A moment bootstrap for the spinless model with two repulsions on the square lattice at n = 2/5

Spinless fermions move on an infinite two-dimensional lattice. The bond vectors, in the lattice basis, are of two types:
  α: (1,0), (0,1), with t = 1, V = 3
  β (farther pairs): (1,1), (1,−1), with t = 0, V = 0.75
Each site has eight bonds.

  H = Σ_bonds [−t T_ij + V n_i n_j],

with T_ij = c†_i c_j + h.c. and n_i = c†_i c_i. There are n = 2/5 fermions per site, and e is the ground-state energy per site. Which families of operators raise the lower bound on e most?

Bounds on e are rounded outwards (lower ones down, upper ones up), and a tiny safety margin can shift even round values. Gaps and percentages come from the rounded bounds.

For any operators O_a, the matrix ⟨O_a† O_b⟩ is positive semidefinite. The expectation values (moments) of a ground state averaged over the symmetries of H obey this. So the least energy of all symmetric moments that do, and that have the given density, is a lower bound, which a sum of squares certifies. Sites are named by position, so 10 is the site at (1,0). The equation of motion
  [c(11), H] = −[c(01) + c(10) + c(12) + c(21)] + 0.75 [n(00) + n(02) + n(20) + n(22)] c(11) + 3 [n(01) + n(10) + n(12) + n(21)] c(11)
suggests which O to try.

Positive density matrices on single bonds, kept throughout, give e ≥ −1.6001. At that optimum the amplitudes g = ⟨c†_i c_j⟩ around a site have Σg² = 4 × 0.400² + 4 × 0.000² ≈ 0.640, above Pauli's limit ⟨n⟩(1 − ⟨n⟩) = 0.400 × 0.600 ≈ 0.240. Operators are taken from windows: those of radius 0 to 4, counted in bonds, around the sites 00 01 hold 2, 12, 30, 56 and 90 sites. Taking as O every c_i and c†_i in the largest window gives −0.8002. With windows of radius 0, 1, 2, 3 and 4 this bound is −1.6001, −0.8654, −0.8173, −0.8057 and −0.8002.

Upper bounds come from trial states. Uncorrelated sites, filled at random, have energy 1.2. A Hartree–Fock state in a doubled cell (densities that differ by up to 0.54 on equivalent sites) gives e ≤ 0.1008. Separate strips holding 17/20 of the bonds, in matrix-product states of bond dimension 120, give e ≤ 0.0719. A gap is the distance from a lower bound to 0.0719, relative to the energy 1.2 − 0.0719 = 1.1281 gained over the uncorrelated sites.

Each round now tries every remaining family and keeps the best. One-site operators fill the window of radius 2, and the others that of radius 1, which has 29 bonds. Here a pair i, j is a bond; l is two bonds from i; ñ_i = n_i − ½. Adjoints are included. The 6-site ρ is the density matrix of the sites 00 01 02 10 11 12. A ground state also has ⟨[H, O]⟩ = 0, which is tried for number-conserving O of low degree whose equation needs no new moments. Each entry is the rise of the rounded lower bound, in percent of the distance 0.8721 from −0.8002 to the upper bound, and 0 stands for anything under 0.05.
family | new moments at first | round 1 | round 2 | round 3 | round 4
{n_i, c†_i c_j} | 115 | 62.4 | 0.3 | 0 | 0
c_i c_j | 37 | 49.0 | 0 | 0 | 0
ñ_i c_j | 263 | 77.7 | kept | kept | kept
ñ_i ñ_j | 34 | 34.4 | 0 | 0 | 0
c†_i c_l | 102 | 0 | 0 | 0 | 0
ñ_i c_l | 421 | 38.6 | 3.4 | kept | kept
6-site ρ | 134 | 70.5 | 1.9 | 0.8 | kept
⟨[H, O]⟩ = 0 | 0 | no equations | no equations | no equations | 0.1
Most of what 6-site ρ offered in round 1 is also supplied by ñ_i c_j. Most of what {n_i, c†_i c_j} offered in round 1 is also supplied by ñ_i c_j.

In the ladder each row adds to those above it. The last columns are some uncertified means at one optimum. Sums and limits use their unrounded values.
added | moments | largest matrix | seconds for this solve alone | lower bound | gap | T_ij on α | n_i n_j on α | n_i n_j on β | Σg² | Pauli's limit
bonds only | 5 | 2 | <0.1 | −1.6001 | 148% | 0.800 | 0.000 | 0.000 | 0.640 | 0.240
c_i | 56 | 90 | 0.2 | −0.8002 | 77% | 0.400 | 0.000 | 0.000 | 0.174 | 0.240
ñ_i c_j | 319 | 148 | 0.9 | −0.1225 | 17% | 0.345 | 0.041 | 0.215 | 0.124 | 0.240
ñ_i c_l | 832 | 204 | 3 | −0.0928 | 15% | 0.338 | 0.042 | 0.221 | 0.119 | 0.240
6-site ρ | 922 | 204 | 4 | −0.0859 | 14% | 0.344 | 0.045 | 0.222 | 0.123 | 0.240
⟨[H, O]⟩ = 0 | 922 | 204 | 3 | −0.0850 | 14% | 0.342 | 0.044 | 0.224 | 0.122 | 0.240
all the others at once | 1221 | 204 | 5 | −0.0818 | 14% | 0.341 | 0.044 | 0.223 | 0.122 | 0.240

From the bound −0.0850 after round 4, leaving out c_i costs 0.0871; ñ_i c_j costs 0.0834; ñ_i c_l costs 0.0194; 6-site ρ costs 0.0078; ⟨[H, O]⟩ = 0 costs 0.0009.

The gap 0.1537 of the best bound splits among the terms of H by the difference of their uncertified means:
term | coefficient per site | mean in the bound | in the best trial state | part of the gap
T_ij on α bonds | −2 | 0.34138 | 0.31212 | 0.0585
n_i n_j on α bonds | 6 | 0.04431 | 0.06507 | 0.1246
n_i n_j on β bonds | 1.5 | 0.22343 | 0.20378 | −0.0295
These approximate parts add up to 0.1536.

Result: −0.0818 ≤ e ≤ 0.0719, a gap of 14%. The best mean-field energy found, 0.1008, is too high by 0.0289 to 0.1826.